Raising a lower bound a few operators at a time: 5 electrons in 4 orbitals of O=CHO···H···SiH₃ with H1 1.01 Å from O2 and 2.16 Å from Si

The reacting complex O=CHO···H···SiH₃, with H1 1.01 Å from O2 and 2.16 Å from Si, in a straight line. We keep 5 electrons in 4 localized ROHF/6-31G* orbitals of the doublet, and freeze the other 36. Filled in the mean field: 1 = p(O2), 2 = σ(H1–O2). Half filled: 3 = sp(Si). Empty: 4 = σ*(H1–O2).

Let a_p and b_p remove an up and a down electron from orbital p, and E_pq = a_p†a_q + b_p†b_q. Then H = Σ h_pq E_pq + ½ Σ (pq|rs) (E_pq E_rs − δ_qr E_ps) is defined by these rounded integrals, with h_pq = h_qp and (pq|rs) = (qp|rs) = (rs|pq). Any others are set to zero. That can drop small repulsion integrals. With that and the rounding, this H is only a model of the active space. Energies are in millihartree.
h11 = −2693, h22 = −3252, h33 = −1401, h44 = −1890, h23 = 200, h24 = 280, h34 = −371
(11|11) = 712, (11|22) = 616, (11|33) = 230, (11|44) = 499, (22|22) = 822, (22|33) = 296, (22|44) = 675, (33|33) = 421, (33|44) = 332, (44|44) = 641
(12|12) = 50, (13|13) = 2, (14|14) = 19, (23|23) = 27, (24|24) = 168, (34|34) = 45
(11|23) = −78, (11|24) = −140, (11|34) = 96, (22|23) = −80, (22|24) = −67, (22|34) = 118, (33|23) = 26, (33|24) = 32, (33|34) = −27, (44|23) = −35, (44|24) = 17, (44|34) = 92
(12|13) = −9, (12|14) = −25, (13|14) = 6, (23|24) = 51, (23|34) = −19, (24|34) = −16

E₀ is the lowest energy of this finite-basis H for N↑ = 3 up and N↓ = 2 down electrons. Write u_p = a_p†a_p and d_p = b_p†b_p for the occupations. ⟨H⟩ is linear in the moments, the expectation values of normal-ordered products, which make up the reduced density matrices (RDMs). As H is real, we can take the state to be real, so that a product and its adjoint have the same moment. Minimizing ⟨H⟩ over all values of the moments that meet a chosen set of necessary conditions is a semidefinite program, and gives a lower bound (the variational 2-RDM method, or bootstrap).

The N-representability conditions that we impose are:
- Sum rules: ⟨(N↑ − 3)X⟩ = ⟨(N↓ − 2)X⟩ = 0, where X is 1, a_p†a_q or b_p†b_q.
- Box bounds: a product of occupations has a moment between 0 and 1, and any other moment is within ±0.5.
- ⟨A†A⟩ ≥ 0 for each single operator A that is a product of one or two creators or annihilators.
- The square O†O has ⟨O†O⟩ ≥ 0 for every real combination O of the operators in a chosen basis, so that their moment matrix ⟨A†B⟩ is positive semidefinite. It has a block for each way of changing N↑ and N↓: a†a (with b†b and 1), a†b, b†a, aa, ba, bb, a†a†, a†b†, b†b†, a, b, a† and b†. Complete blocks give the P (pair), Q (hole pair) and G (particle–hole) conditions.

This H is small enough to diagonalize, so we do that first. To make a trial state, we take the main kets of the exact lowest state, and optimize and round their amplitudes. This trial state, which we don't normalize, gives an upper bound. In its kets, pq creates the singlet pair a_p†b_q† + a_q†b_p†, pp creates a_p†b_p†, and a lone p creates a_p†.
ψ = 100|11 22 3⟩ − 8|11 44 3⟩ + 3|11 33 4⟩ − 2|11 34 2⟩ − |11 44 2⟩
Its energy is U ≈ −8385.402, and its correlation energy, counted from its first ket, is 15.4. The orbitals hold 2.00, 1.98, 1.00 and 0.01 electrons, each rounded separately. By the gap we mean U minus the lower bound, and by a gain or loss a rise or fall of the lower bound. We also solve with complete blocks beforehand, and use that bound and E₀ to judge our progress and decide when to stop.

We start with an empty basis. The bound is then −11082.

At each step we look for single operators or small groups that would rule out the current minimizer, and shortlist them, mainly by cheap estimates that use ψ. We try each candidate by solving again, and keep the one that raises the bound most per operator. Those that we show or work through are picked afterwards: the winner, and a sample that favours large gains and violations. Choices are made before rounding, and ties or very near ties are broken arbitrarily. Gains, losses and computed bounds follow from the rounded gaps, so a very small gain or loss shows as zero. Moments, matrix entries, weights and other diagnostics are each rounded from unrounded values, so they can disagree in the last digits, or show as zero when small. Numbers are computed in floating point unless they are called proved. Proved bounds are rounded outwards, and the windows between them come from the printed numbers, as do percentages. By the minimizer we mean the optimal moments, taken near their analytic centre if they aren't unique.

The dual solution is a certificate: it writes ⟨H⟩ as the bound plus nonnegative terms, such as weighted squares. A term's slack is its value in ψ, so the slacks add up to the gap and show where the bound, or ψ, falls short. In a tight certificate, an operator's square can therefore have a large weight only if the operator nearly annihilates ψ. A certificate's split into squares isn't unique, so squares that we quote in different places can come from different splits.

Step 1. The gap is 2697. We try 22 candidates, and show 6.
Terms with most slack, taking at most one from each block: 336(0.5 + ⟨a2†b4†b2a4⟩) has 168; 297(0.5 + ⟨d3b2†b4⟩) has 148.
The off-diagonal moments that lower the minimizer's energy most, relative to ψ, are ⟨a2†b4†b2a4⟩ = −0.5 (0.00 in ψ; coefficient 336 in ⟨H⟩, counting every term with this moment), ⟨a2†b2†b4a4⟩ = −0.5 (−0.08 in ψ; coefficient 336 in ⟨H⟩), ⟨d1a2†a4⟩ = 0.5 (0.00 in ψ; coefficient −280 in ⟨H⟩) and ⟨u1b2†b4⟩ = 0.5 (0.02 in ψ; coefficient −280 in ⟨H⟩).
Gains from some candidates: a2†a4 and b2†b4 → 168; a2†b2 and a4†b4 → 168; b2†a3, b2†a4, b3†a4 and b4†a4 → 175; b4a2 and b2a4 → 168; a1†b2†, a1†b4†, a2†b1† and a4†b1† → 404; a2†b3†, a2†b4†, a3†b2† and a4†b2† → 349.
A larger group can help where its members can't. So when progress is slow, we may also add many of a block's operators at once, and repeatedly drop those that the certificate needs least. Of the groups along the way that are small enough for one step (never over 14) and keep over 15% of the gain that the pruning starts with, we take the one that gains most per operator. Blocks that are hardly violated or lack fewer than four operators are left out. A dash means that the operators added gain too little to be worth pruning, or that pruning left no such group.
block | lowest eigenvalue if complete | missing operators | gain from all | group left by pruning | its gain | per operator
a†a | −5.6 | 33 | 2695 | 1, a2†a3, a2†a4, u3, a3†a4, a4†a2, b2†b4, b3†b2, d3, b3†b4 | 1649 | 165
a†b | −1.9 | 16 | 2203 | a2†b2, a2†b3, a2†b4, a3†b2, a3†b3, a3†b4, a4†b2, a4†b3, a4†b4 | 1601 | 178
b†a | −1.8 | 16 | 1707 | b1†a2, b1†a4, b2†a2, b2†a3, b2†a4, b3†a3, b3†a4, b4†a2, b4†a3, b4†a4 | 1267 | 127
aa | −0.78 | 6 | 203 | – | – | –
ba | −2.3 | 16 | 1871 | b2a2, b3a2, b4a2, b2a3, b3a3, b4a3, b2a4, b3a4, b4a4 | 1558 | 173
bb | −1.0 | 6 | 239 | – | – | –
a†a† | −1.0 | 6 | 135 | – | – | –
a†b† | −2.7 | 16 | 2099 | a1†b2†, a1†b4†, a2†b1†, a2†b2†, a2†b3†, a2†b4†, a3†b1†, a3†b2†, a3†b3†, a3†b4†, a4†b1†, a4†b2†, a4†b3†, a4†b4† | 1877 | 134
b†b† | −1.0 | 6 | 239 | – | – | –
We keep a2†b2, a2†b3, a2†b4, a3†b2, a3†b3, a3†b4, a4†b2, a4†b3 and a4†b4.

Step 2. The gap is 1096. We try 22 candidates, and show 9.
(a) The minimizer has ⟨d3b2†b4⟩ = −0.5 (0.00 in ψ; coefficient 102 in ⟨H⟩), ⟨d3⟩ = 0.01, ⟨d2d3⟩ = 0.01 and ⟨d3d4⟩ = 0. For O = b2†b3 − b4†b3,
⟨O†O⟩ = [⟨d3⟩ − ⟨d2d3⟩] + [⟨d3⟩ − ⟨d3d4⟩] + 2⟨d3b2†b4⟩ = 0.00 + 0.01 − 1.00 = −0.99, against less than 0.01 in ψ.
Adding b2†b3 and b4†b3 would constrain ⟨d3b2†b4⟩, whose box-bound term has slack 166. They gain 165.
(b) The minimizer has ⟨a1†b3†b1a2⟩ = 0.5 (0.00 in ψ; coefficient −18 in ⟨H⟩), ⟨a1†b3†b1a4⟩ = −0.5 (0.00 in ψ; coefficient 12 in ⟨H⟩), ⟨d1⟩ = 0.96, ⟨u1d1⟩ = 0.96, ⟨u2d3⟩ = 0.01, ⟨u4d3⟩ = 0.01 and ⟨d3a2†a4⟩ = 0.00. For O = a1†b1 + 0.7 a2†b3 − 0.7 a4†b3,
⟨O†O⟩ = [⟨d1⟩ − ⟨u1d1⟩] + 0.49[⟨d3⟩ − ⟨u2d3⟩] + 0.49[⟨d3⟩ − ⟨u4d3⟩] − 1.4⟨a1†b3†b1a2⟩ + 1.4⟨a1†b3†b1a4⟩ + 0.98⟨d3a2†a4⟩ = 0.00 + 0.00 + 0.00 − 0.70 − 0.70 + 0.00 = −1.40, against less than 0.01 in ψ.
Adding a1†b1 would constrain ⟨a1†b2†b1a2⟩, ⟨a1†b4†b1a2⟩, ⟨a1†b2†b1a4⟩, ⟨a1†b4†b1a4⟩ and 5 more, whose box-bound terms have slack 50 + 25 + 25 + 19 + 32 = 151. It gains 150.
(c) The minimizer has ⟨a1†b2†b1a3⟩ = 0.5 (0.00 in ψ; coefficient −18 in ⟨H⟩) and ⟨a1†b4†b1a3⟩ = −0.5 (0.00 in ψ; coefficient 12 in ⟨H⟩). For A = a1†b2†, B = a1†b4† and C = a3†b1†,
⟨A†A⟩ = 1 − ⟨u1⟩ − ⟨d2⟩ + ⟨u1d2⟩ = 0
⟨A†B⟩ = −⟨b2†b4⟩ + ⟨u1b2†b4⟩ = 0.53, ⟨B†B⟩ = 1 − ⟨u1⟩ − ⟨d4⟩ + ⟨u1d4⟩ = 0
⟨A†C⟩ = ⟨a1†b2†b1a3⟩ = 0.5, ⟨B†C⟩ = ⟨a1†b4†b1a3⟩ = −0.5, ⟨C†C⟩ = 1 − ⟨u3⟩ − ⟨d1⟩ + ⟨u3d1⟩ = 0.00
So O = A − B − C has ⟨O†O⟩ = −3.1, against 0 in ψ.
Adding a1†b2†, a1†b4† and a3†b1† would constrain ⟨a1†b2†b1a3⟩ and ⟨a1†b4†b1a3⟩, whose box-bound terms have slack 9 + 6 = 15. They gain 173.
Gains from other candidates: b1†a1, b2†a4 and b4†a4 → 194; b2†a4, b3†a4 and b4†a4 → 290; b3a3 and b4a3 → 94; b2a4 and b4a4 → 139; b3b2 and b4b3 → 165; a1†b2†, a1†b4† and a4†b1† → 202.
We keep a1†b1, which flips the spin in p(O2). The new certificate has a1†b1 in the square of a1†b1 − 0.07 a2†b2 + 0.04 a2†b4 + 0.04 a4†b2 + …, with weight 694, and its cross terms with a1†b1 supply all of the coefficient 100 of ⟨a1†b2†b1a2⟩ in ⟨H⟩.

In tables, O combines the new operators, and perhaps some already in the basis, so that its square has a negative average at the minimizer.

Step 3. The gap is 946. We try 22 candidates, and show 7.
Off the diagonal, the energy is lowered most by ⟨b3†b4⟩ = 0.50 (0.00 in ψ; coefficient −742 in ⟨H⟩), ⟨b2†b4⟩ = −0.42 (0.02 in ψ; coefficient 560 in ⟨H⟩), ⟨b2†b3⟩ = −0.44 (0.00 in ψ; coefficient 400 in ⟨H⟩) and ⟨u1a2†a4⟩ = 0.5 (0.00 in ψ; coefficient −230 in ⟨H⟩).
The minimizer has ⟨d4b2†b3⟩ = −0.5 (0.00 in ψ; coefficient −38 in ⟨H⟩) and ⟨d3b2†b4⟩ = −0.5 (0.00 in ψ; coefficient 102 in ⟨H⟩). For A = b2†b4, B = b3†b4, C = d3 and D = u2,
⟨A†A⟩ = ⟨d4⟩ − ⟨d2d4⟩ = 0
⟨A†B⟩ = −⟨d4b2†b3⟩ = 0.5, ⟨B†B⟩ = ⟨d4⟩ − ⟨d3d4⟩ = 0.03
⟨A†C⟩ = ⟨d3b2†b4⟩ = −0.5, ⟨B†C⟩ = ⟨b3†b4⟩ = 0.50, ⟨C†C⟩ = ⟨d3⟩ = 0.01
⟨A†D⟩ = ⟨u2b2†b4⟩ = −0.44, ⟨B†D⟩ = ⟨u2b3†b4⟩ = 0.49, ⟨C†D⟩ = ⟨u2d3⟩ = 0.01, ⟨D†D⟩ = ⟨u2⟩ = 0.97
So O = A − B + 0.9C + 0.4D has ⟨O†O⟩ = −3.3, against 0.18 in ψ.
Adding u2, b2†b4, d3 and b3†b4 would constrain ⟨d3b2†b4⟩ and ⟨d4b2†b3⟩, whose box-bound terms have slack 166 + 50 = 216. They gain 359.
Other candidates:
add | O | ⟨O†O⟩ | in ψ | gain
u4, b2†b4, d3, b3†b4 | b2†b4 − b3†b4 + 0.8 u4 + 0.8 d3 | −4.1 | 0.01 | 453
b2†b3, b4†b3 | b2†b3 − b4†b3 | −1.0 | <0.01 | 166
b2†b4, d3, b3†b4 | b2†b4 + d3 − b3†b4 | −3.0 | 0.01 | 309
b2a4, b4a4 | b2a4 + b4a4 | −0.95 | 0.006 | 140
b3b2, b4b3 | b3b2 − b4b3 | −1.0 | 0 | 166
a1†b2†, a1†b3†, a1†b4† | a1†b2† − a1†b3† − a1†b4† | −3.0 | 0 | 298
We keep u4, b2†b4, d3 and b3†b4. The new certificate has u4 in the square of b2†b4 + 0.46 d3 + 0.37 u4 − 0.18 b3†b4, with weight 399.

Step 4. The gap is 493. We try 24 candidates, and show 8.
Slack in each block or other part of the certificate, leaving out any that rounds to zero: box bounds 455, single operators 4, a†a 4, a†b 30.
(a) The minimizer has ⟨u1a2†a4⟩ = 0.5 (0.00 in ψ; coefficient −230 in ⟨H⟩), ⟨u1⟩ = 1.00, ⟨u2⟩ = 0.96, ⟨u4⟩ = 0.05, ⟨u1u2⟩ = 0.96, ⟨u1u4⟩ = 0.05 and ⟨a2†a4⟩ = 0. For O = a1†a2† − a1†a4†,
⟨O†O⟩ = [1 − ⟨u1⟩ − ⟨u2⟩ + ⟨u1u2⟩] + [1 − ⟨u1⟩ − ⟨u4⟩ + ⟨u1u4⟩] − 2[⟨u1a2†a4⟩ − ⟨a2†a4⟩] = 0.00 + 0.00 − 1.00 = −1.00, against 0 in ψ.
Adding a1†a2† and a1†a4† would constrain ⟨u1a2†a4⟩, whose box-bound term has slack 115. They gain 146.
(b) The minimizer has ⟨u1a2†a4⟩ = 0.5 (0.00 in ψ; coefficient −230 in ⟨H⟩) and ⟨u1a3†a4⟩ = −0.5 (0.00 in ψ; coefficient 180 in ⟨H⟩). For A = a1†a2†, B = a1†a3† and C = a1†a4†,
⟨A†A⟩ = 1 − ⟨u1⟩ − ⟨u2⟩ + ⟨u1u2⟩ = 0
⟨A†B⟩ = −⟨a2†a3⟩ + ⟨u1a2†a3⟩ = 0.5, ⟨B†B⟩ = 1 − ⟨u1⟩ − ⟨u3⟩ + ⟨u1u3⟩ = 0
⟨A†C⟩ = −⟨a2†a4⟩ + ⟨u1a2†a4⟩ = 0.5, ⟨B†C⟩ = −⟨a3†a4⟩ + ⟨u1a3†a4⟩ = −0.5, ⟨C†C⟩ = 1 − ⟨u1⟩ − ⟨u4⟩ + ⟨u1u4⟩ = 0
So O = A − B − C has ⟨O†O⟩ = −3.0, against 0 in ψ.
Adding a1†a2†, a1†a3† and a1†a4† would constrain ⟨u1a2†a4⟩, ⟨u1a2†a3⟩ and ⟨u1a3†a4⟩, whose box-bound terms have slack 115 + 47 + 1 = 163. They gain 188.
(c) The minimizer has ⟨u4b2†b3⟩ = −0.5 (0.00 in ψ; coefficient −70 in ⟨H⟩), ⟨d2⟩ = 0.99 and ⟨d2d3⟩ = 0.04. For O = u4 + 0.4 b3†b2,
⟨O†O⟩ = ⟨u4⟩ + 0.16[⟨d2⟩ − ⟨d2d3⟩] + 0.8⟨u4b2†b3⟩ = 0.05 + 0.15 − 0.40 = −0.20, against 0.17 in ψ.
Adding b3†b2 would constrain ⟨u4b2†b3⟩, whose box-bound term has slack 42. It gains 33.
Gains from other candidates: a1†a2 and a1†a4 → 145; a3†a2 → 6; b1†a2 and b2†a1 → 48; a2†a3†, a2†a4† and a3†a4† → 188; a1†b1† and a2†b2† → 50.
We keep a1†a2† and a1†a4†.

Step 5. The gap is 347. We try 24 candidates, and show 7.
Slack by part: box bounds 321, single operators 4, a†a 3, a†b 19.
Terms with most slack: 100(0.5 + ⟨a1†b1†b2a2⟩) has 50; 94(0.5 − ⟨u1a2†a3⟩) has 47; 84(0.5 + ⟨u4b2†b3⟩) has 42.
Off the diagonal, the energy is lowered most by ⟨b2†b3⟩ = −0.39 (0.00 in ψ; coefficient 400 in ⟨H⟩), ⟨d1a2†a4⟩ = 0.5 (0.00 in ψ; coefficient −280 in ⟨H⟩) and ⟨u1a3†a4⟩ = −0.5 (0.00 in ψ; coefficient 180 in ⟨H⟩).
The minimizer has ⟨u1a2†a3⟩ = 0.5 (0.00 in ψ; coefficient −138 in ⟨H⟩). For A = a1†a2† and B = a1†a3†,
⟨A†A⟩ = 1 − ⟨u1⟩ − ⟨u2⟩ + ⟨u1u2⟩ = 0
⟨A†B⟩ = −⟨a2†a3⟩ + ⟨u1a2†a3⟩ = 0.5, ⟨B†B⟩ = 1 − ⟨u1⟩ − ⟨u3⟩ + ⟨u1u3⟩ = 0
So O = A − B has ⟨O†O⟩ = −1.0, against 0 in ψ.
Adding a1†a3† would constrain ⟨u1a2†a3⟩ and ⟨u1a3†a4⟩, whose box-bound terms have slack 47 + 1 = 48. It gains 42.
Other candidates:
add | O | ⟨O†O⟩ | in ψ | gain
u1, a2†a3, a3†a2 | u4 + 0.9 a2†a3 + 0.9 a3†a2 − 0.5 u1 | −2.4 | 0.26 | 49
a4†a2 | b2†b4 + 0.4 b3†b4 + 0.2 a4†a2 | −0.023 | 0.016 | 4
d1 | b3†b4 + 0.4 d1 | −0.19 | 0.17 | 19
b2†b3 | u4 + b2†b3 | −1.0 | 0.01 | 63
b1†a2, b2†a1 | b1†a2 − b2†a1 | −1.0 | 0.01 | 48
a1†b1†, a2†b2† | a1†b1† + a2†b2† | −1.0 | 0.01 | 50
We keep b2†b3, which moves an electron from sp(Si) to σ(H1–O2). Since b2†b3 puts an electron into the nearly full σ(H1–O2), it nearly annihilates ψ, and its square averages to only 0.0013 there. The new certificate has b2†b3 in the square of b2†b3 − 0.65 b3†b4 + 0.56 d3 + 0.23 u4 + …, with weight 185.

Step 6. The gap is 283.7. We try 23 candidates, and show 11.
(a) The minimizer has ⟨a1†b1†b2a2⟩ = −0.5 (0.00 in ψ; coefficient 100 in ⟨H⟩), ⟨u1⟩ = 1.00, ⟨u2⟩ = 0.97, ⟨u1d2⟩ = 0.99 and ⟨u2d1⟩ = 0.94. For O = b1†a2 − b2†a1,
⟨O†O⟩ = [⟨u2⟩ − ⟨u2d1⟩] + [⟨u1⟩ − ⟨u1d2⟩] + 2⟨a1†b1†b2a2⟩ = 0.03 + 0.01 − 1.00 = −0.96, against 0.01 in ψ.
Adding b1†a2 and b2†a1 would constrain ⟨a1†b1†b2a2⟩, whose box-bound term has slack 50. They gain 47.6.
(b) The minimizer has ⟨u1a2†a3⟩ = 0.5 (0.00 in ψ; coefficient −138 in ⟨H⟩), ⟨u3⟩ = 0.99, ⟨u1u2⟩ = 0.97, ⟨u1u3⟩ = 0.99 and ⟨a2†a3⟩ = 0. For O = a1†a2† − a1†a3†,
⟨O†O⟩ = [1 − ⟨u1⟩ − ⟨u2⟩ + ⟨u1u2⟩] + [1 − ⟨u1⟩ − ⟨u3⟩ + ⟨u1u3⟩] − 2[⟨u1a2†a3⟩ − ⟨a2†a3⟩] = 0.00 + 0.00 − 1.00 = −1.00, against 0 in ψ.
Adding a1†a3† would constrain ⟨u1a2†a3⟩ and ⟨u1a3†a4⟩, whose box-bound terms have slack 47 + 1 = 48. It gains 42.2.
(c) The minimizer has ⟨u1b2†b3⟩ = 0.122 (0.00 in ψ; coefficient −156 in ⟨H⟩), ⟨d2d3⟩ = 0.034 (0.000 in ψ), ⟨d2b3†b4⟩ = 0.033 (0.000 in ψ; coefficient 134 in ⟨H⟩), ⟨d3⟩ = 0.035, ⟨d4⟩ = 0.034, ⟨d2d4⟩ = 0.022, ⟨b3†b4⟩ = 0.034 and ⟨u1b2†b4⟩ = 0.11. For O = b2†b3 + 0.5 b2†b4 − 0.2 u1,
⟨O†O⟩ = [⟨d3⟩ − ⟨d2d3⟩] + 0.25[⟨d4⟩ − ⟨d2d4⟩] + 0.04⟨u1⟩ + [⟨b3†b4⟩ − ⟨d2b3†b4⟩] − 0.4⟨u1b2†b3⟩ − 0.2⟨u1b2†b4⟩ = 0.001 + 0.003 + 0.040 + 0.001 − 0.049 − 0.022 = −0.026, against 0.042 in ψ.
Adding u1 gains 4.9.
Gains from other candidates: u1, a2†a3 and a3†a2 → 52.3; a2†a1 and a3†a1 → 45.1; a3†a2 → 6.4; a4†a2 → 4.6; d2 → 2.9; a1†b2, a1†b3 and a2†b1 → 59.0; a1†b1† and a2†b2† → 50.0; a2†b1† and a4†b1† → 38.4.
We keep a1†a3†, which puts a pair into p(O2) and sp(Si).

Step 7. The gap is 241.5. We try 23 candidates, and show 7.
Terms with most slack: 100(0.5 + ⟨a1†b1†b2a2⟩) has 50; 64(0.5 − ⟨d1a2†a4⟩) has 32.
Off the diagonal, the energy is lowered most by ⟨a3†a4⟩ = 0.22 (0.00 in ψ; coefficient −742 in ⟨H⟩), ⟨d1a2†a4⟩ = 0.5 (0.00 in ψ; coefficient −280 in ⟨H⟩), ⟨d1a2†a3⟩ = 0.5 (0.00 in ψ; coefficient −156 in ⟨H⟩) and ⟨a1†b1†b2a2⟩ = −0.5 (0.00 in ψ; coefficient 100 in ⟨H⟩).
add | O | ⟨O†O⟩ | in ψ | gain
1 | b2†b3 − 0.1 | −0.013 | 0.011 | 2.9
u1 | b2†b3 − 0.1 u1 | −0.015 | 0.011 | 4.4
a2†a1, b1†b2, b1†b3 | a2†a1 + 0.7 b1†b2 − 0.7 b1†b3 | −1.4 | 0.01 | 55.1
a3†a2 | a3†a2 − 0.9 u4 | −0.41 | 0.004 | 20.6
a1†b2, a2†b1 | a1†b2 − a2†b1 | −1.0 | 0.01 | 50.0
a1†b1†, a2†b2† | a1†b1† + a2†b2† | −1.0 | 0.01 | 50.0
a1†b1†, a3†b2†, a4†b2† | a1†b1† − 0.9 a3†b2† − 0.9 a4†b2† | −2.3 | <0.01 | 45.2
We keep a1†b2 and a2†b1. Since a2†b1 puts an electron into the nearly full σ(H1–O2), it nearly annihilates ψ, and its square averages to only 0.0072 there. The new certificate has a2†b1 in the square of a2†b1 − 0.1 a1†b2, with weight 491, and its cross terms with a2†b1 supply all of the coefficient 100 of ⟨a1†b1†b2a2⟩ in ⟨H⟩.

Step 8. The gap is 191.5. We try 26 candidates, and show 7.
Slack by part: box bounds 166, a†a 4, a†b 22.
(a) The minimizer has ⟨d1a2†a4⟩ = 0.5 (0.00 in ψ; coefficient −280 in ⟨H⟩), ⟨d1⟩ = 0.95, ⟨u2d1⟩ = 0.95 and ⟨u4d1⟩ = 0.00. For O = a2†b1 + 0.4 a4†b1,
⟨O†O⟩ = [⟨d1⟩ − ⟨u2d1⟩] + 0.16[⟨d1⟩ − ⟨u4d1⟩] − 0.8⟨d1a2†a4⟩ = 0.00 + 0.15 − 0.40 = −0.25, against 0.17 in ψ.
Adding a4†b1 would constrain ⟨d1a2†a4⟩ and ⟨a1†b1†b2a4⟩, whose box-bound terms have slack 32 + 25 = 57. It gains 52.0.
(b) The minimizer has ⟨d1a2†a3⟩ = 0.5 (0.00 in ψ; coefficient −156 in ⟨H⟩), ⟨d1a3†a4⟩ = 0.5 (0.00 in ψ; coefficient 192 in ⟨H⟩) and ⟨u3d1⟩ = 0.95. For O = a2†b1 + a3†b1 + 0.6 a4†b1,
⟨O†O⟩ = [⟨d1⟩ − ⟨u2d1⟩] + [⟨d1⟩ − ⟨u3d1⟩] + 0.36[⟨d1⟩ − ⟨u4d1⟩] − 2⟨d1a2†a3⟩ − 1.2⟨d1a2†a4⟩ − 1.2⟨d1a3†a4⟩ = 0.00 + 0.00 + 0.34 − 1.00 − 0.60 − 0.60 = −1.86, against 0.36 in ψ.
Adding a3†b1 and a4†b1 would constrain ⟨d1a2†a4⟩, ⟨a1†b1†b2a4⟩, ⟨d1a2†a3⟩, ⟨d1a3†a4⟩ and ⟨a1†b1†b2a3⟩, whose box-bound terms have slack 32 + 25 + 22 + 11 + 9 = 99. They gain 92.6, and separately they gain 30.9 and 52.0.
Gains from other candidates: a3†a2 → 20.6; a4†a3 → 4.5; a3†b1 → 30.9; b1†a2, b1†a4 and b2†a1 → 60.9; a2†b1† and a4†b1† → 38.1.
We keep a4†b1, which moves an electron from p(O2) to σ*(H1–O2) and flips its spin.

Step 9. The gap is 139.5. We try 25 candidates, and show 9.
Slack by part: box bounds 109, a†a 4, a†b 27.
Terms with most slack: 50(0.5 − ⟨a1†b1†b4a2⟩) has 25; 44(0.5 − ⟨d1a2†a3⟩) has 22; 38(0.5 + ⟨a1†b1†b4a4⟩) has 19.
(a) The minimizer has ⟨d1a2†a3⟩ = 0.5 (0.00 in ψ; coefficient −156 in ⟨H⟩), ⟨d1⟩ = 0.95, ⟨u2d1⟩ = 0.95 and ⟨u3d1⟩ = 0.95. For O = a2†b1 + a3†b1,
⟨O†O⟩ = [⟨d1⟩ − ⟨u2d1⟩] + [⟨d1⟩ − ⟨u3d1⟩] − 2⟨d1a2†a3⟩ = 0.00 + 0.00 − 1.00 = −1.00, against less than 0.01 in ψ.
Adding a3†b1 would constrain ⟨d1a2†a3⟩, ⟨d1a3†a4⟩ and ⟨a1†b1†b2a3⟩, whose box-bound terms have slack 22 + 11 + 9 = 42. It gains 40.6.
(b) The minimizer has ⟨a1†b1†b4a2⟩ = 0.5 (0.00 in ψ; coefficient −50 in ⟨H⟩), ⟨d4⟩ = 0.03 and ⟨u1d4⟩ = 0.03. For O = a1†b4 + a2†b1,
⟨O†O⟩ = [⟨d4⟩ − ⟨u1d4⟩] + [⟨d1⟩ − ⟨u2d1⟩] − 2⟨a1†b1†b4a2⟩ = 0.00 + 0.00 − 1.00 = −1.00, against 0.01 in ψ.
Adding a1†b4 would constrain ⟨a1†b1†b4a2⟩ and ⟨a1†b1†b4a4⟩, whose box-bound terms have slack 25 + 19 = 44. It gains 52.5.
(c) The minimizer has ⟨u1⟩ = 0.99, ⟨u2⟩ = 0.97, ⟨u1d1⟩ = 0.95 and ⟨u2d4⟩ = 0.01. For O = a1†b1† − a2†b4†,
⟨O†O⟩ = [1 − ⟨u1⟩ − ⟨d1⟩ + ⟨u1d1⟩] + [1 − ⟨u2⟩ − ⟨d4⟩ + ⟨u2d4⟩] − 2⟨a1†b1†b4a2⟩ = 0.01 + 0.01 − 1.00 = −0.98, against less than 0.01 in ψ.
Adding a1†b1† and a2†b4† would constrain ⟨a1†b1†b4a2⟩, whose box-bound term has slack 25. They gain 25.0.
Gains from other candidates: a2†a3 → 21.3; u3 → 2.3; a1†b3 → 15.0; b1†a2, b1†a3 and b2†a1 → 26.4; b1†a3 and b2†a1 → 8.6; a1†b1† and a3†b3† → 2.0.
We keep a1†b4, which moves an electron from σ*(H1–O2) to p(O2) and flips its spin. The new certificate has a1†b4 in the square of a1†b4 + 0.18 a1†b2 + 0.02 a2†b1 + …, with weight 1230, and its cross terms with a1†b4 supply all of the coefficient −50 of ⟨a1†b1†b4a2⟩ in ⟨H⟩.

Step 10. The gap is 87.0. We try 25 candidates, and show 9.
(a) The minimizer has ⟨d1a2†a3⟩ = 0.5 (0.00 in ψ; coefficient −156 in ⟨H⟩), ⟨u2⟩ = 0.98, ⟨u3⟩ = 1.00, ⟨d1⟩ = 0.97, ⟨u2d1⟩ = 0.97, ⟨u3d1⟩ = 0.97 and ⟨a2†a3⟩ = 0.25. For O = a2†b1† − a3†b1†,
⟨O†O⟩ = [1 − ⟨u2⟩ − ⟨d1⟩ + ⟨u2d1⟩] + [1 − ⟨u3⟩ − ⟨d1⟩ + ⟨u3d1⟩] − 2[⟨d1a2†a3⟩ − ⟨a2†a3⟩] = 0.02 + 0.00 − 0.50 = −0.48, against 0 in ψ.
Adding a2†b1† and a3†b1† would constrain ⟨d1a2†a3⟩, whose box-bound term has slack 22. They gain 21.5.
(b) The minimizer has ⟨u4a2†a3⟩ = 0.25 (0.00 in ψ; coefficient −38 in ⟨H⟩), ⟨u4⟩ = 0.03 and ⟨u2u3⟩ = 0.98. For O = a3†a2 − u4,
⟨O†O⟩ = [⟨u2⟩ − ⟨u2u3⟩] + ⟨u4⟩ − 2⟨u4a2†a3⟩ = 0.00 + 0.03 − 0.50 = −0.47, against 0.005 in ψ.
Adding a3†a2 gains 22.6.
(c) The minimizer has ⟨a1†b1†b4a3⟩ = −0.5 (0.00 in ψ; coefficient 12 in ⟨H⟩), ⟨d4⟩ = 0.02 and ⟨u1d4⟩ = 0.02. For O = a1†b4 − a3†b1,
⟨O†O⟩ = [⟨d4⟩ − ⟨u1d4⟩] + [⟨d1⟩ − ⟨u3d1⟩] + 2⟨a1†b1†b4a3⟩ = 0.00 + 0.00 − 1.00 = −1.00, against less than 0.01 in ψ.
Adding a3†b1 would constrain ⟨d1a2†a3⟩, ⟨d1a3†a4⟩, ⟨a1†b1†b2a3⟩ and ⟨a1†b1†b4a3⟩, whose box-bound terms have slack 22 + 11 + 9 + 6 = 48. It gains 47.7.
Gains from other candidates: a2†a3 → 21.8; a1†b3 → 15.8; b1†a3 and b2†a1 → 8.7; a1†b1† and a2†b3† → 8.9; a1†b1† and a3†b2† → 9.0; a1†b1† and a3†b3† → 2.0.
We keep a3†b1, which moves an electron from p(O2) to sp(Si) and flips its spin.

Step 11. The gap is 39.3. We try 22 candidates, and show 6.
Terms with most slack: the square of a2†b4 + 0.5 a2†b2 − 0.43 a1†b1 + 0.34 a2†b3 + … with weight 384 has 10; 18(0.5 − ⟨a1†b1†b3a2⟩) has 9; 12(0.5 + ⟨a1†b1†b3a4⟩) has 6.
(a) The minimizer has ⟨a1†b1†b3a3⟩ = −0.5 (0.00 in ψ; coefficient 4 in ⟨H⟩), ⟨d1⟩ = 0.97, ⟨d3⟩ = 0.02, ⟨u1d3⟩ = 0.02 and ⟨u3d1⟩ = 0.97. For O = a1†b3 − a3†b1,
⟨O†O⟩ = [⟨d3⟩ − ⟨u1d3⟩] + [⟨d1⟩ − ⟨u3d1⟩] + 2⟨a1†b1†b3a3⟩ = 0.00 + 0.00 − 1.00 = −1.00, against less than 0.01 in ψ.
Adding a1†b3 would constrain ⟨a1†b1†b3a2⟩, ⟨a1†b1†b3a4⟩ and ⟨a1†b1†b3a3⟩, whose box-bound terms have slack 9.0 + 6.0 + 2.0 = 17.0. It gains 17.9.
(b) The minimizer has ⟨a1†b1†b3a2⟩ = 0.5 (0.00 in ψ; coefficient −18 in ⟨H⟩) and ⟨a1†b1†b3a4⟩ = −0.5 (0.00 in ψ; coefficient 12 in ⟨H⟩). For A = a1†b1†, B = a2†b3† and C = a4†b3†,
⟨A†A⟩ = 1 − ⟨u1⟩ − ⟨d1⟩ + ⟨u1d1⟩ = 0.00
⟨A†B⟩ = ⟨a1†b1†b3a2⟩ = 0.5, ⟨B†B⟩ = 1 − ⟨u2⟩ − ⟨d3⟩ + ⟨u2d3⟩ = 0.01
⟨A†C⟩ = ⟨a1†b1†b3a4⟩ = −0.5, ⟨B†C⟩ = −⟨a2†a4⟩ + ⟨d3a2†a4⟩ = 0.01, ⟨C†C⟩ = 1 − ⟨u4⟩ − ⟨d3⟩ + ⟨u4d3⟩ = 0.96
So O = A − 0.8B + 0.3C has ⟨O†O⟩ = −1.0, against 0.09 in ψ.
Adding a1†b1†, a2†b3† and a4†b3† would constrain ⟨a1†b1†b3a2⟩ and ⟨a1†b1†b3a4⟩, whose box-bound terms have slack 9.0 + 6.0 = 15.0. They gain 14.6.
(c) The minimizer has ⟨a1†b1†b3a2⟩ = 0.5 (0.00 in ψ; coefficient −18 in ⟨H⟩), ⟨u1⟩ = 0.99, ⟨u2⟩ = 0.98, ⟨u1d1⟩ = 0.97 and ⟨u2d3⟩ = 0.01. For O = a1†b1† − a2†b3†,
⟨O†O⟩ = [1 − ⟨u1⟩ − ⟨d1⟩ + ⟨u1d1⟩] + [1 − ⟨u2⟩ − ⟨d3⟩ + ⟨u2d3⟩] − 2⟨a1†b1†b3a2⟩ = 0.01 + 0.01 − 1.00 = −0.98, against 0.01 in ψ.
Adding a1†b1† and a2†b3† would constrain ⟨a1†b1†b3a2⟩, whose box-bound term has slack 9.0. They gain 8.9.
Gains from other candidates: a2†a1, a4†a1 and b1†b3 → 13.3; a2†a1 and b1†b3 → 8.7; a1†b1† and a3†b3† → 2.0.
We keep a1†b3, which moves an electron from sp(Si) to p(O2) and flips its spin.

Steps 12 to 18, showing only what we keep:
step | gap | add | O | ⟨O†O⟩ | in ψ | gain
12 | 21.40 | a4†a2 | b2†b4 + 0.9 b2†b3 + 0.2 a4†a2 | −0.021 | 0.010 | 3.92
13 | 17.48 | a1†b2†, a2†b1†, a4†b1† | a4†b1† − 0.8 a1†b2† − 0.5 a2†b1† | −0.20 | 0 | 9.35
14 | 8.13 | a3†a2 | a3†a2 + b2†b4 + 0.9 b2†b3 + 0.2 a4†a2 | −0.0076 | 0.010 | 1.74
15 | 6.39 | u1 | b2†b3 − 0.06 u1 + 0.06 a4†a2 | −0.0039 | 0.0049 | 0.84
16 | 5.55 | d1 | d3 − b3†b4 − 0.6 u1 + 0.6 d1 | −0.0060 | 0.0030 | 1.45
17 | 4.10 | a1†b1†, a4†b2† | a1†b1† − a4†b2† | −0.084 | 0.0004 | 1.18
18 | 2.917 | a2†b2†, a4†b3†, a4†b4† | a2†b2† + 0.1 a4†b4† + 0.05 a4†b3† | −0.0043 | 0.00079 | 2.312

With 36 operators added, the bound is −8386.007 and the gap is 0.605. We stop here, because little is left to gain in this way.

If a square averages to −v at the minimizer, forcing it up to zero should raise the bound by about kv²/2, where k is its stiffness. A new operator often gains more than that, since it allows other squares too. One extra solve gives the stiffness of every square: 1/k = gᵀ(∇²Φ)⁻¹g, where g is the gradient of that average with respect to the independent moments, and Φ = −μ Σ log det is the interior-point solver's barrier, summed over the blocks and scalar inequalities, at the central path's point with μ = gap/200. These estimates can be a poor guide, so we leave them out at steps where box bounds account for much of the gap, and out of a step's table, or its set of worked examples, if that has an estimate far above the gap.

To judge what completing one block would gain, we can add up kv²/2 over the negative eigenvectors that it would have at the last minimizer:
block | lowest eigenvalue | Σ kv²/2 | gain
a†a | −0.0075 | 0.36 | 0.326
b†a | −0.0050 | 0.075 | 0.241
aa | 0.0010 | 0 | 0.000
ba | 0 | 0 | 0.000
bb | −0.00033 | 0.033 | 0.069
a†a† | 0 | 0 | 0.000
a†b† | −0.0065 | 0.16 | 0.300
b†b† | −0.00033 | 0.033 | 0.069
Completing every block, which gives all of P, Q and G, would leave a gap of 0.278. Adding the T1 and T2 conditions as well, ⟨O†O + OO†⟩ ≥ 0 for every cubic O, would leave 0.278.

A cheaper search takes the candidate with the highest score per operator at each step, without trying the others. Let −v be the lowest eigenvalue that the candidate's block would have at the minimizer, and s the average in ψ of that eigenvector's square. From the same start, each score picks up to 14 operators, and stops sooner if it finds no candidate that fits. These are its picks, and the gap after each:
By the violation v: a2†a4, a3†a4, b2†b4 and b3†b4 → 2356; a2†a3 → 2285; b2†b3 → 2175; d3 → 1705; a3†a2 → 1483; d4 → 1300; u4 → 1215; b4†b3 → 1154; u2 and u3 → 768; d2 → 541.
By the relative violation v/(v + s): a1†a2 and a1†a3 → 2647; a1†a4 → 2562; b1†b2 → 2478; b1†b3 → 2411; b1†b4 → 2172; a3†a1 → 2155; a2†a1 → 2071; b2†b1 → 2046; a4†a1 → 1925; b4†b1 → 1925; a1†b1 and a4†b3 → 1925; a2†b2 → 1874.
By their product v²/(v + s): a1†b2†, a1†b4†, a2†b1† and a4†b1† → 2293; a1†b3† → 2232; a3†b1† → 2171; a3†b2† and a4†b2† → 2142; a2†b3† and a2†b4† → 1818; a2†b2† → 1531; a3†b4† → 1426; a3†b3† → 1218; a1†b1† → 1092.
The search above, which also added many operators at once and pruned them, left 493 after 14 operators.

For a proof in whole numbers, we take the conditions that we chose, and leave out operators or split blocks wherever that loses little. We then search for whole numbers near their sum-of-squares certificate for 40⟨H⟩, by lattice reduction and simulated annealing. Each Gram matrix Z below is given by its lower triangle. It is positive semidefinite, since in Gaussian elimination every pivot is positive, and so Σ Z_AB ⟨A†B⟩ ≥ 0.

b2†b4: 14997
a3†a2: 10366 12475
d3: 6292 8048 6708
b2†b3: 3758 4607 5231 5532
b3†b4: −5946 −7880 −5627 −3633 5221
u1: 45 −3338 −4169 −4083 2991 4448
d1: −348 3096 3989 3946 −2838 −4391 4341
u4: −1285 −1338 −716 −289 787 103 −77 173
a4†a2: 1256 920 627 442 −556 −110 83 −106 109
Pivots: 14997, 5310, 1491, 422, 9.4, 33, 0.04, 7.7, 0.09

a2†b2: 40814
a3†b4: −2040 25605
a2†b4: 4548 −3178 20950
a2†b3: 2186 760 −3871 20452
a4†b4: −6720 140 −6372 640 16970
a4†b3: −2040 −1800 84 −6345 −1928 11998
a3†b2: −1378 588 8326 3527 640 760 6683
a3†b3: −1080 1929 −7120 2430 −1800 4900 −2054 6411
a1†b1: −2000 −240 1000 360 −760 −240 360 −80 4701
a4†b2: −484 640 −1848 −138 185 231 −900 760 −84 191
Pivots: 40814, 25503, 20102, 19504, 14276, 9445, 156, 276, 4276, 0.02

a1†b4: 31599
a1†b3: 0 18332
a1†b2: 7513 −1977 16927
a3†b1: −240 −80 360 7079
a2†b1: 1000 360 2417 1638 727
a4†b1: −282 −69 −15 −20 −9 3
Pivots: 31599, 18332, 14927, 7066, 2.5, 0.01

a1†a4†: 55449
a1†a2†: −6530 47371
Pivots: 55449, 46602

a2†b2†: 46106
a1†b1†: 4417 13026
a4†b2†: 2528 −1015 5190
a4†b4†: 3616 478 282 287
a4†b3†: 1460 171 134 116 47
Pivots: 46106, 12603, 4926, 0.13, 0.01

a1†b2†: 10390
a4†b1†: −1084 377
Pivots: 10390, 264

Single squares, with |O|² = O†O: 42752|a1†a3†|²
Sum rules: (N↑ − 3)(−5805 − 40764 u1 + 16064 u2 + 1156 a2†a3 + 4080 a2†a4 + 7171 u3 + 7200 a3†a4 + 4309 u4 + 19740 d1 + 21961 d2 − 2028 b2†b3 + 3736 b2†b4 + 26634 d3 + 1698 b3†b4 + 42323 d4) + (N↓ − 2)(−48217 + 9236 u1 + 5627 u2 − 9156 a2†a3 − 11384 a2†a4 − 3438 u3 + 7640 a3†a4 + 3731 d1 + 18909 d2 − 13412 b2†b3 − 8504 b2†b4 − 2660 d3 + 12876 b3†b4 + 15469 d4)
Subtract the averages of all these from 40⟨H⟩. For example, these coefficients of 40⟨H⟩ split as follows:
⟨b2†b4⟩: 22400 = 25668 (a†b) − 564 (a†b†) − 2704 (sum rules)
⟨b3†b4⟩: −29680 = −3738 (a†a) − 7740 (a†b) − 232 (a†b†) − 17970 (sum rules)
⟨u1b2†b4⟩: −11200 = 90 (a†a) − 15026 (a†b) + 3736 (sum rules)
⟨u2b2†b4⟩: −5360 = −9096 (a†b) + 3736 (sum rules)
⟨a2†b2†b3a4⟩: 4080 = 884 (a†a) + 276 (a†b) + 2920 (a†b†)
⟨a2†b2†b4a4⟩: 13440 = 2512 (a†a) + 3696 (a†b) + 7232 (a†b†)
⟨u3b2†b4⟩: 2560 = −1176 (a†b) + 3736 (sum rules)
⟨d1b2†b4⟩: −9200 = −696 (a†a) − 8504 (sum rules)
The remainder is −334844 − 431⟨u1⟩ − 17⟨u3⟩ + 33⟨d3⟩ − 31⟨u1u2⟩ − 39⟨u1u3⟩ − 39⟨u1d1⟩ − 20⟨u1d2⟩ + 16⟨u2u4⟩ + 31⟨u2d3⟩ − 23⟨u3d1⟩ + 55⟨u3d3⟩ + 40⟨u4d2⟩ + 29⟨u4d3⟩ + 71⟨d1d3⟩ + 43⟨d2d3⟩ + 899⟨d2d4⟩ + 3892⟨d3d4⟩, which by the box bounds is at least −335444.
So E₀ ≥ −335444/40. The computed bound was −8386.007, so this shorter proof gives up 0.093.

With the trial state, we have proved −8386.100 ≤ E₀ ≤ −8385.402, a window of 0.698, or 4.5% of ψ's correlation energy. Our earlier diagonalization gave E₀ ≈ −8385.680, so the lower bound is off by 0.420 and the upper by 0.278.